Temple and Lehmann bounds for the Cornell potential for bottom–charm mesons in the d wave

In the continuum in three dimensions, H = −0.4∇² + V(r), in GeV and GeV⁻¹, for a reduced mass of 1.25, with V(r) = −0.25/r + 0.2r. Bound the lowest level E with ℓ = 2, using N-term polynomials in r times r³ e^(−r) or in r² times r³ e^(−0.15r²) as reduced radial functions. Errors are relative to the kinetic energy.

Bounds are rounded outwards (lower ones down, upper ones up), and Temple's parameter ρ is rounded down. Errors and the gap come from the printed numbers.

Temple's bound, E ≥ ⟨H⟩ − σ²/(ρ − ⟨H⟩) with σ² = ⟨H²⟩ − ⟨H⟩², follows from (H − E)(H − ρ) ≥ 0. It needs a ρ above ⟨H⟩ and no higher than the rest of this sector's spectrum. Interval arithmetic shows V + 2.4/r² ≥ 2.21823 + 0.037377984/sinh²(0.14r) − 1.9552176 sech²(0.14r). That Pöschl–Teller potential, a constant plus 0.4[α²s(s − 1)/sinh²(αr) − α²b(b + 1) sech²(αr)] with α = 0.14, s = 2.74 and b = 15.3, adds 0.4[−α²(b − s − 2n)²] to that constant for n nodes. It therefore has its second level at 2.21823 + 0.4[−(0.14·10.56)²] ≈ 1.3440, so take ρ = 1.34. For reference, node counting gives 0.99201168 < E < 0.99201169, with a kinetic energy near 0.384. The tables give the N-term Ritz upper bound, that state's variance and Temple bound, and Lehmann's lower bound. Brackets give errors from the middle of the node count's interval.

For u = r³ e^(−r), Hu/u = 2.15/r − 0.4 + 0.2r. ⟨1/r⟩ = 1/3 ≈ 0.33333333 and ⟨r⟩ = 7/2 = 3.5, so ⟨H⟩ ≈ 1.0166667. The square is 4.6225/r² − 1.72/r + 1.02 − 0.16r + 0.04r², so ⟨H²⟩ ≈ 0.616333 − 0.573333 + 1.020000 − 0.560000 + 0.560000 ≈ 1.063000 and σ² ≈ 0.029389. Temple subtracts 0.029389/0.32333 ≈ 0.09089.
With u normalized and ru added, the matrices of 1, H and H² are S ≈ [[1, 3.5], [3.5, 14]], H ≈ [[1.01667, 3.55], [3.55, 14.925]] and G ≈ [[1.063, 3.63617], [3.63617, 16.3305]]. From the unrounded entries, Ritz's equation is λ² − 2.46190λ + 1.46929 ≈ 0. Lehmann's bound, the best Temple bound in the span, is the root below ρ of det(G − ρH − λ(H − ρS)), here λ² − 3.71115λ + 2.65049 ≈ 0.
N | Ritz | its σ² | its Temple bound | Lehmann
1 | 1.017 (6.5%) | 0.0294 | 0.925 (17%) | 0.925 (17%)
2 | 1.017 (6.5%) | 0.0280 | 0.930 (16%) | 0.965 (7.0%)
3 | 0.9958 (0.99%) | 0.00358 | 0.9853 (1.7%) | 0.9886 (0.89%)
4 | 0.99295 (0.24%) | 0.00298 | 0.9843 (2.0%) | 0.9888 (0.84%)
6 | 0.992110 (0.026%) | 0.000172 | 0.99161 (0.10%) | 0.99181 (0.053%)
8 | 0.992030 (0.0048%) | 0.0000824 | 0.99179 (0.058%) | 0.991920 (0.024%)
At N = 8 (0.1 s), the Ritz state's innermost 1% of probability carries 67% of σ², and its outermost 1% carries 16%.

For u = r³ e^(−0.15r²), Hu/u = −0.25/r + 0.84 + 0.2r − 0.036r². ⟨1/r⟩ = 8√30/(75√π) ≈ 0.329620652, ⟨r⟩ = 16√30/(15√π) ≈ 3.29620652 and ⟨r²⟩ = 35/3 ≈ 11.6666667, so ⟨H⟩ ≈ 0.99683614. The square is 0.0625/r² − 0.42/r + 0.6056 + 0.354r − 0.02048r² − 0.0144r³ + 0.001296r⁴, so ⟨H²⟩ ≈ 0.007500000 − 0.138440674 + 0.605600000 + 1.166857109 − 0.238933333 − 0.632871653 + 0.226800000 ≈ 0.99651145 and σ² ≈ 0.00282916. Temple subtracts 0.00282916/0.343164 ≈ 0.008244.
Adding r²u gives S ≈ [[1, 11.6667], [11.6667, 175]], H ≈ [[0.996836, 11.4658], [11.4658, 185.677]] and G ≈ [[0.996511, 11.249], [11.249, 201.851]]. From the unrounded entries, Ritz's equation is λ² − 2.3808244λ + 1.3789185 ≈ 0. Lehmann's is λ² − 2.64483λ + 1.63738 ≈ 0.
N | Ritz | its σ² | its Temple bound | Lehmann
1 | 0.99684 (1.3%) | 0.00283 | 0.9885 (0.91%) | 0.9885 (0.91%)
2 | 0.99506 (0.79%) | 0.00247 | 0.9878 (1.1%) | 0.9886 (0.89%)
3 | 0.99215 (0.036%) | 0.000272 | 0.99136 (0.17%) | 0.99142 (0.15%)
4 | 0.992143 (0.034%) | 0.000256 | 0.99140 (0.16%) | 0.99144 (0.15%)
6 | 0.992033 (0.0056%) | 0.0000703 | 0.99183 (0.047%) | 0.99183 (0.047%)
8 | 0.9920183 (0.0017%) | 0.0000309 | 0.991929 (0.022%) | 0.991932 (0.021%)
At N = 8 (0.2 s), the Ritz state's innermost 1% of probability carries 63% of σ², and its outermost 1% carries 6%. The node count's ρ = 1.352 would take Lehmann's bound to 0.991996 (0.0041%).

With ρ = 1.34, the tables give at best 0.991932 ≤ E ≤ 0.9920183, a gap of 0.022%.